Delsarte–Yudin bounds for 120 axes on ℝP³ with the Riesz repulsion 1/r^(3/2)

N = 120 undirected axes in ℝ⁴ act as classical particles. Two at an angle θ have the distance r = sin θ. (As unit quaternions they are orientations of a rigid body, and θ is half the rotation angle.) The energy E sums 1/r^(3/2) over all 7140 pairs, and E₀ is its minimum.

Bounds are rounded outwards (lower ones down, upper ones up). Gaps come from the printed bounds, and shares of the gap are rounded so that they add up.

With t = cos²θ, a pair has f(t) = 1/(1 − t)^(3/4). The zonal polynomials of ℝP³ are P₁ = (4t − 1)/3, P₂ = (16t² − 12t + 1)/5, P₃ = (64t³ − 80t² + 24t − 1)/7, P₄ = (256t⁴ − 448t³ + 240t² − 40t + 1)/9, P₅ = (1024t⁵ − 2304t⁴ + 1792t³ − 560t² + 60t − 1)/11, P₆ = (4096t⁶ − 11264t⁵ + 11520t⁴ − 5376t³ + 1120t² − 84t + 1)/13, … By the addition theorem, each structure factor S_k = 1 + (1/60) Σ_pairs P_k(t) is a sum of squares. For h = Σ c_k P_k,
E = 7200 c₀ − 60 h(1) + Σ_pairs (f − h) + 60 Σ_(k≥1) c_k S_k,
so E₀ ≥ 7200 c₀ − 60 h(1) if h ≤ f and c₁, c₂, … ≥ 0.

Where should h touch f? The uniform moments are ⟨t^j⟩ = 1/4, 1/8, 5/64, 7/128, 21/512, 33/1024, 429/16384, … If S₁ to S_m vanished, a particle's 119 partners would have Σ t^j = 120⟨t^j⟩ − 1 = 29, 14, 67/8, 89/16, 251/64, 367/128, 4387/2048, … up to j = m. Rule m, the Gauss or Radau quadrature for these sums, puts w partners at each root t of a polynomial. As f's derivatives are nonnegative, its Hermite interpolant there is an h ≤ f. Each has c_k ≥ 0, and proves E₀ ≥ 60 Σ w f. The last column is the rule's own 1 + Σ w P_(m+1)(t), which no real configuration can make negative. All entries are calculated from the unrounded t and w.
m | polynomial | t (w) | f(t) | lower bound | S_(m+1)
1 | 119t − 29 | 0.244 (119) | 1.233 | 8803 | −22
2 | t(29t − 14) | 0 (58.93), 14/29 (60.07) | 1.000, 1.640 | 9445 | −15
3 | 88t² − 63t + 5 | 1/11 (84.96), 5/8 (34.04) | 1.074, 2.087 | 9737 | −10
4 | t(200t² − 188t + 33) | 0 (38.64), 0.234 (58.73), 0.706 (21.63) | 1.000, 1.221, 2.507 | 9874.6 | −7.0
5 | 680t³ − 780t² + 213t − 8 | 0.045 (62.02), 0.352 (41.47), 0.751 (15.52) | 1.035, 1.384, 2.834 | 9933.0 | −3.9
6 | t(128t³ − 168t² + 60t − 5) | 0 (27), 0.120 (47.6), 0.424 (31.41), 0.769 (12.99) | 1.000, 1.101, 1.512, 3.001 | 9950.69 | 0
The rule for m = 7 is the same. Rule 6 has S₈ = 8.8, S₉ = −4.3, S₁₀ = 0.80, S₁₁ = 0.92, S₁₂ = 1.1.

For an explicit h of degree 5, round the nodes to 0.05, 0.05, 0.35, 0.35, 0.75, 0.75 (doubled where h is tangent). Calculated unrounded and shown to 5 decimals, f's divided differences are
order 0: 1.03922, 1.03922, 1.38139, 1.38139, 2.82843, 2.82843
order 1: 0.82044, 1.14055, 1.59391, 3.6176, 8.48528
order 2: 1.06706, 1.51117, 5.05924, 12.1692
order 3: 1.48039, 5.06867, 17.77488
order 4: 5.12612, 18.15174
order 5: 18.60803
h = 1.03922 + 0.82044(t − 0.05) + 1.06706(t − 0.05)² + 1.48039(t − 0.05)²(t − 0.35) + 5.12612(t − 0.05)²(t − 0.35)² + 18.60803(t − 0.05)²(t − 0.35)²(t − 0.75)
= 0.99687 + 0.89856t − 1.58146t² + 12.17288t³ − 23.71633t⁴ + 18.60803t⁵
= 1.44106 + 2.04428 P₁ + 1.8111 P₂ + 1.24407 P₃ + 0.63815 P₄ + 0.19989 P₅.
Here f − h = (t − 0.05)²(t − 0.35)²(t − 0.75)² f⁽⁶⁾(ξ)/720 ≥ 0, h(1) = 7.37855 and E₀ ≥ 9932.

Rule 6 violates S₉ ≥ 0. Linear programs go further, with h ≤ f proved in interval arithmetic.
degree | k > 6 held at S_k ≈ 0 | nearest shells t (w) with w ≥ 0.01, uncertified | lower bound | next S_k ≤ −0.002 (k ≤ 22) | seconds
9 | 9 | 0.145 (40.9), 0.435 (29.48), 0.771 (12.72) | 9951.91 | S₁₀ = −3.6 | 0.06
10 | 9, 10 | 0.217 (23.77), 0.454 (25.68), 0.773 (12.38) | 9953.20 | S₁₁ = −2.3 | 0.05
11 | 9, 10, 11 | 0.299 (17.93), 0.476 (20.5), 0.775 (12.12) | 9954.00 | S₁₂ = −0.41 | 0.06
12 | 9, 10, 11, 12 | 0.313 (17.51), 0.48 (19.41), 0.775 (12.08) | 9954.08 | S₁₅ = −0.42 | 0.06
22 | 9, 10, 11, 12, 17, 18 | 0.317 (17.1), 0.481 (19.21), 0.775 (12.08) | 9954.09 | – | 0.09

The best of 515 numerical descents has, numerically, 16 kinds of site, with t from 0 to 0.819. Its verified energy gives 9954.09 ≤ E₀ ≤ 9958.93. Random positions average 10892.2, so the correlation energy (the amount that the upper bound saves) is 933.3. Relative to the correlation energy, the gap is 124% at degree 1, 55% at 2, 24% at 3, 9.0% at 4, 2.8% at 5, 0.88% at 6, 0.75% at 9, 0.61% at 10, 0.53% at 11, 0.52% at 12 and 0.52% at 22.

Of the remaining gap of 4.84, Σ (f − h) supplies 58.6% (all shares are uncertified, and from unrounded values). Here the trial's pairs are assigned to the relaxed optimum's nearest shell in t:
r | partners, relaxed | partners, trial | share of gap
0.475 | 12.1 | 12.6 | 53.0%
0.720 | 19.2 | 19 | 5.3%
0.826 | 17.1 | 17.07 | 0.3%
0.926 | 20.1 | 17.8 | under 0.1%
0.951 | 18.1 | 17.33 | under 0.1%
0.991 | 20.6 | 19.27 | under 0.1%
1.000 | 11.8 | 15.93 | under 0.1%
The S_k supply 41.4%, with 5.6% from those that the next table leaves out. Forbidding P_k at degree 22 adds the last column to the relative gap. A 0 means zero within the solvers' tolerance.
k | c_k | relaxed S_k | trial S_k | share of gap | loss
1 | 2.12 | 0 | 0 | 0% | 261%
2 | 1.96 | 0 | 5.9×10⁻⁵ | 0.2% | 106%
4 | 0.865 | 0 | 0.0037 | 4.0% | 20%
5 | 0.388 | 0 | 0.0032 | 1.5% | 8.1%
6 | 0.104 | 0 | 0.031 | 4.0% | 1.8%
7 | 0 | 1.4 | 2.1 | 0% | 0
8 | 0 | 4.6 | 3.1 | 0% | 0
9 | 0.0231 | 0 | 0.40 | 11.5% | 0.25%
10 | 0.0276 | 0 | 0.28 | 9.5% | 0.21%
12 | 0.00380 | 0 | 1.1 | 5.1% | 0.0021%

No slack term can exceed the gap, so a ground state has every r ≥ 0.19 (by interval bounds on the last f − h; the trial's least is 0.426) and S₁ ≤ 4.84/(60c₁) ≤ 0.039.